Lehmann's bounds on two ¹Σ⁺ levels of BLiH⁷⁺ (line with spacings R and 2R, R = 0.8 bohr)

Two electrons move in the continuum around fixed nuclei: Li, H and B lie on a line in that order, with spacings R and 2R, where R = 0.8. In atomic units Ĥ = h₁ + h₂ + 1/r₁₂, with h = −∇²/2 − 3/r_Li − 1/r_H − 5/r_B. Energies omit the nuclear repulsion, 3/0.8 + 5/1.6 + 15/2.4 = 13.125. The point group is C∞v, of whose rotations about the z axis only multiples of 45° are used to sort the states. In the sector ¹Σ⁺ (totally symmetric), the levels are E₀ ≤ E₁ ≤ …, with each multiplet counted once. Enclose the lowest few together.

Energy bounds are rounded outwards (lower ones and ρ down, upper ones up), and certified gaps are rounded up. The height above E₀ and its percentage come from the printed bounds.

The states of h below −2.61 are counted by the eigenvalues above 1 of its Birman–Schwinger kernel. Expanding that in 1518 Sturmians, with a bound on the rest, shows that eigenvalue number 18 is at most 0.976, so there are only 17: 7×σ + 4×π + δ. Gaussian orbitals |i⟩ approximate those, and 5×σ + 2×π more allow for correlation. Bounds on their residuals prove h ≥ Σ eᵢ|i⟩⟨i| − 2.61(1 − P), where P projects on all 26. These are the main ones used below, with their radius about the centre of charge, their mean inverse distance from each kind of centre (which shows where they sit) and their e:

orbital | √⟨r²⟩ | ⟨1/r_Li⟩ | ⟨1/r_H⟩ | ⟨1/r_B⟩ | e
1σ | 1.03 | 0.42 | 0.63 | 5.00 | −14.380
2σ | 1.41 | 2.87 | 1.44 | 0.45 | −7.965
3σ | 0.993 | 0.92 | 1.21 | 1.06 | −5.815
4σ | 1.8 | 0.34 | 0.47 | 1.30 | −4.585
5σ | 1.4 | 1.02 | 1.29 | 0.93 | −4.000
6σ | 2.1 | 0.80 | 0.69 | 0.48 | −3.386
7σ | 2.3 | 0.63 | 0.57 | 0.53 | −2.894

Without repulsion a configuration has its bare energy, the sum of its e. A state with an electron outside P is only known to lie above −14.380 − 2.61 = −16.990, a ceiling on every bound from these orbitals. Bazley's projection restores part of the repulsion: by Cauchy–Schwarz, 1/r₁₂ is at least the operator that is (Q r₁₂ Q)⁻¹ on a set Q of configurations and 0 elsewhere, so that replacement lowers every level.

Alone in Q, a configuration is lifted by 1/⟨r₁₂⟩, which is less than its true ⟨1/r₁₂⟩, while the others stay at their bare energies. The lowest few are:

sector | configuration | bare | ⟨r₁₂⟩ | bare + 1/⟨r₁₂⟩ | ⟨1/r₁₂⟩
¹Σ⁺ | (1σ)² | −14.380 − 14.380 = −28.760 | 0.4378 | −26.48 | 3.12
¹Σ⁺ | 1σ 2σ | −14.380 − 7.965 = −22.345 | 2.307 | −21.91 | 0.454
¹Σ⁺ | 1σ 3σ | −14.380 − 5.815 = −20.195 | 1.318 | −19.44 | 1.05
¹Σ⁺ | 1σ 4σ | −14.380 − 4.585 = −18.965 | 1.107 | −18.06 | 1.26
¹Σ⁺ | 1σ 5σ | −14.380 − 4.000 = −18.380 | 1.657 | −17.78 | 0.929
¹Σ⁺ | 1σ 6σ | −14.380 − 3.386 = −17.766 | 2.604 | −17.38 | 0.471
¹Σ⁺ | 1σ 7σ | −14.380 − 2.894 = −17.274 | 2.537 | −16.88 | 0.522

That projection supplies a ρ ≤ Eₙ. Take the lowest n Ritz functions ψ of K correlated Gaussians, with upper bounds λ and residuals r = (Ĥ − λ)ψ. If their matrix of (Ĥ − x)(Ĥ − ρ) has k negative eigenvalues, then at least k levels lie between x and ρ, so Eₙ₋ₖ > x. That is Lehmann's bound. Even with half its kinetic energy, h is certified to stay above −32. So with T the electrons' kinetic energy and any s > 0, Ĥ + c ≥ (T + s)/2 for c = 64 + s/2. Dividing the product by Ĥ + c gives a weighted bound, in which (ρ + c)μ takes the place of ‖r‖² when x is near λ, for a certified μ ≥ 2⟨r|(T + s)⁻¹|r⟩. For comparison, "one by one" estimates the gap from applying that to single functions from the top down, each taking as its ρ the better of the result for the level above and Bazley's bound on it.

¹Σ⁺ has 12·13/2 (σ⊗σ) + 6·7/2 (π⊗π) + 1·2/2 (δ⊗δ) = 100 configurations. With Q made from the lowest orbitals:

orbitals | size of Q | E₀ ≥ | E₁ ≥ | E₂ ≥
1 | 1 | −26.477 | −22.345 | −20.195
2 | 3 | −26.476 | −21.912 | −20.195
3 | 6 | −26.455 | −21.903 | −19.402
5 | 7 | −26.451 | −21.903 | −19.400
7 | 16 | −26.397 | −21.901 | −19.350
12 | 25 | −26.389 | −21.900 | −19.343
17 | 39 | −26.382 | −21.900 | −19.333
21 | 61 | −26.332 | −21.898 | −19.322
26 | 100 | −26.096 | −21.897 | −19.283

Take n = 2, ρ = −19.283, s = 20 and c = 74. In brackets is each Ritz value's gap to its weighted lower bound, with both rounded outwards:

K | λ₀ | λ₁ | seconds
8 | −25.585 (3.167) | −21.677 (6.945) | 0.4
16 | −25.765 (0.479) | −21.830 (2.392) | 0.9
32 | −25.787 (0.053) | −21.883 (0.319) | 2.0
64 | −25.7897 (0.0040) | −21.8906 (0.0296) | 5.4
128 | −25.78990 (0.00030) | −21.8912 (0.0015) | 15
256 | −25.789913 (0.000036) | −21.89127 (0.00024) | 52

At K = 256, the certified gaps compare with the estimates from the matrix's diagonal alone:

level | ‖r‖²/(ρ − λ) | unweighted gap | μ(ρ + c)/(ρ − λ) | weighted gap | one by one
E₀ | 2.85/6.506913 ≈ 0.44 | 0.44 | 4.22×10⁻⁶·54.717/6.506913 ≈ 3.5×10⁻⁵ | 0.000036 | 5.6×10⁻⁵
E₁ | 2.60/2.60827 ≈ 1.0 | 1.0 | 1.12×10⁻⁵·54.717/2.60827 ≈ 0.00023 | 0.00024 | 0.00023

level | leading configurations (uncertified) | best enclosure | height above E₀
E₀ | (1σ)² 99% | [−25.789949, −25.789913] | —
E₁ | 1σ 2σ over 99% | [−21.89151, −21.89127] | [3.898403, 3.898679] (±0.0035%)